Bounds on the charge gap of an acyclic C₁₄H₁₆ hydrocarbon in the extended Hubbard model

The molecule is C₁₄H₁₆, with the SMILES C=CC(C=C)=CC=CC=C(C=C)C=C. Its 14 carbons, numbered in that order, have one π orbital each, and the 13 bonds are 1–2–3–4–5, 6–7–…–12, 13–14, 3–6 and 10–13. The Hamiltonian is H = −Σ tᵢⱼhᵢⱼ + U Σ nᵢ↑nᵢ↓ + V Σ (nᵢ − 1)(nⱼ − 1), where hᵢⱼ = Σσ (c†ᵢσ cⱼσ + h.c.) hops along a bond. The hopping tᵢⱼ is 0.9 on 2–3, 3–4, 6–7, 8–9, 10–11 and 10–13, and 1.1 on the other bonds, with U = 3 and V = 1 on the bonds.

E(N) is the lowest energy of this finite lattice model with N π electrons and any spin. We bound Δ = E(15) + E(13) − 2E(14), the model's ionization energy less its electron affinity.

Bounds are rounded outwards (lower ones down, upper ones up). Differences and percentages come from the printed numbers.

The Hückel levels are ±2.070, ±1.945, ±1.439, ±1.100 (twice), ±0.808 and ±0.344, so 14 free electrons close a shell below a gap of 0.688. Atom by atom, the frontier orbitals are (0.31, 0.10, −0.34, 0.10, 0.31, −0.27, 0.32, 0.32, −0.27, −0.34, 0.10, 0.31, 0.10, 0.31) at −0.344 and (0.31, −0.10, −0.34, −0.10, 0.31, 0.27, 0.32, −0.32, −0.27, 0.34, 0.10, −0.31, 0.10, −0.31) at 0.344. The graph is bipartite, so particle–hole symmetry gives E(15) = E(13) + 3.

energy | N = 13 | N = 14 | N = 15 | second difference
free electrons | −17.268 | −17.612 | −17.268 | 0.688
best determinant found (upper bounds) | −11.269 | −10.324 | −8.269 | 1.110
matrix-product state (upper bounds) | −12.406 | −11.633 | −9.406 | 1.454

To prove Δ > 0, lower bounds on E(13) and E(15) must add up to more than 2×(−11.633) = −23.266. For each N we minimize ⟨H⟩ over moments for which ⟨A†B⟩ is a positive semidefinite matrix and ⟨A†(Σnᵢ − N)⟩ = 0, averaging over the eight permutations of the atoms that preserve H, and verify the dual solution in interval arithmetic. For N = 13 and 15 every multiplet has a member with total Sᶻ = ½, so that is fixed too. Rung 0 draws A and B from 1, cᵢσ, nᵢ, nᵢ↑nᵢ↓, cᵢ↑cᵢ↓ and the spins Sᵢ, and each later rung adds a family, all together with adjoints, spin-rotated images and i ↔ j.

rung | added | most moments | seconds | E(13) ≥ | E(14) ≥ | E(15) ≥ | Δ ≥ | Δ ≤
0 | – | 358 | 0.6 | −18.098 | −17.612 | −15.098 | −9.930 | 13.412
1 | nᵢ↓cᵢ↑ on the 14 atoms | 512 | 0.9 | −15.389 | −14.328 | −12.389 | −4.512 | 6.844
2 | c†ᵢσ cⱼσ′ and cᵢσ cⱼσ′ on the 13 bonds | 1254 | 7.4 | −13.133 | −12.149 | −10.133 | 0.000 | 2.486
3 | Sᶻᵢcⱼ↑ + S⁻ᵢcⱼ↓ on the 13 bonds | 1710 | 11 | −12.986 | −12.007 | −9.986 | 0.294 | 2.202
4 | nᵢcⱼ↑ on the 13 bonds | 2431 | 25 | −12.814 | −11.888 | −9.814 | 0.638 | 1.964
5 | c†ⱼ↓cᵢ↑cᵢ↓ on the 13 bonds | 3391 | 50 | −12.717 | −11.834 | −9.717 | 0.832 | 1.856

Rung 3 is the first to prove Δ > 0 at these digits. By the last, 14 electrons are favoured over both 13 and 15 for every chemical potential between −11.633 + 12.717 = 1.084 and −9.717 + 11.633 = 1.916. From rung 5 on, the interaction provably widens the free gap of 0.688. The last brackets on the three energies are 0.311, 0.201 and 0.311 wide, which makes that on Δ 1.024 wide, or 70% of the trial states' |Δ|.

Rung 4 gives these bounds when it is told less about the sector.

rung 4 with | E(13) ≥ | E(14) ≥ | E(15) ≥ | Δ ≥ | Δ ≤
no condition on Sᶻ | −12.899 | −11.888 | −9.899 | 0.468 | 1.964
only ⟨Σnᵢ⟩ = N | −12.899 | −11.888 | −9.899 | 0.468 | 1.964

These are some of the last rung's uncertified moments, with the symmetry-averaged trial states' in brackets.

moment | N = 13 | N = 14 | N = 15
⟨n₁⟩ | 0.917 (0.915) | 1.000 (1.000) | 1.083 (1.085)
⟨n₂⟩ | 0.980 (0.995) | 1.000 (1.000) | 1.020 (1.006)
⟨n₃⟩ | 0.881 (0.863) | 1.000 (1.000) | 1.119 (1.137)
⟨n₆⟩ | 0.922 (0.931) | 1.000 (1.000) | 1.078 (1.069)
⟨n₇⟩ | 0.903 (0.887) | 1.000 (1.000) | 1.097 (1.113)
Σ⟨nᵢ↑nᵢ↓⟩ | 1.899 (2.017) | 2.266 (2.311) | 2.899 (3.017)

For other values of V rung 4 gives:

V | E(13) | E(14) | E(15) | Δ ≥ | trial Δ | Δ ≤
0 | [−10.928, −10.579] | [−9.961, −9.741] | [−7.928, −7.579] | 0.626 | 1.324 | 1.764
0.375 | [−11.534, −11.175] | [−10.587, −10.373] | [−8.534, −8.175] | 0.678 | 1.396 | 1.824
0.75 | [−12.259, −11.871] | [−11.327, −11.092] | [−9.259, −8.871] | 0.666 | 1.442 | 1.912
1.5 | [−14.210, −13.726] | [−13.295, −12.939] | [−11.210, −10.726] | 0.458 | 1.426 | 2.138
3 | [−23.766, −22.929] | [−23.644, −23.120] | [−20.766, −19.929] | 1.708 | 3.382 | 4.430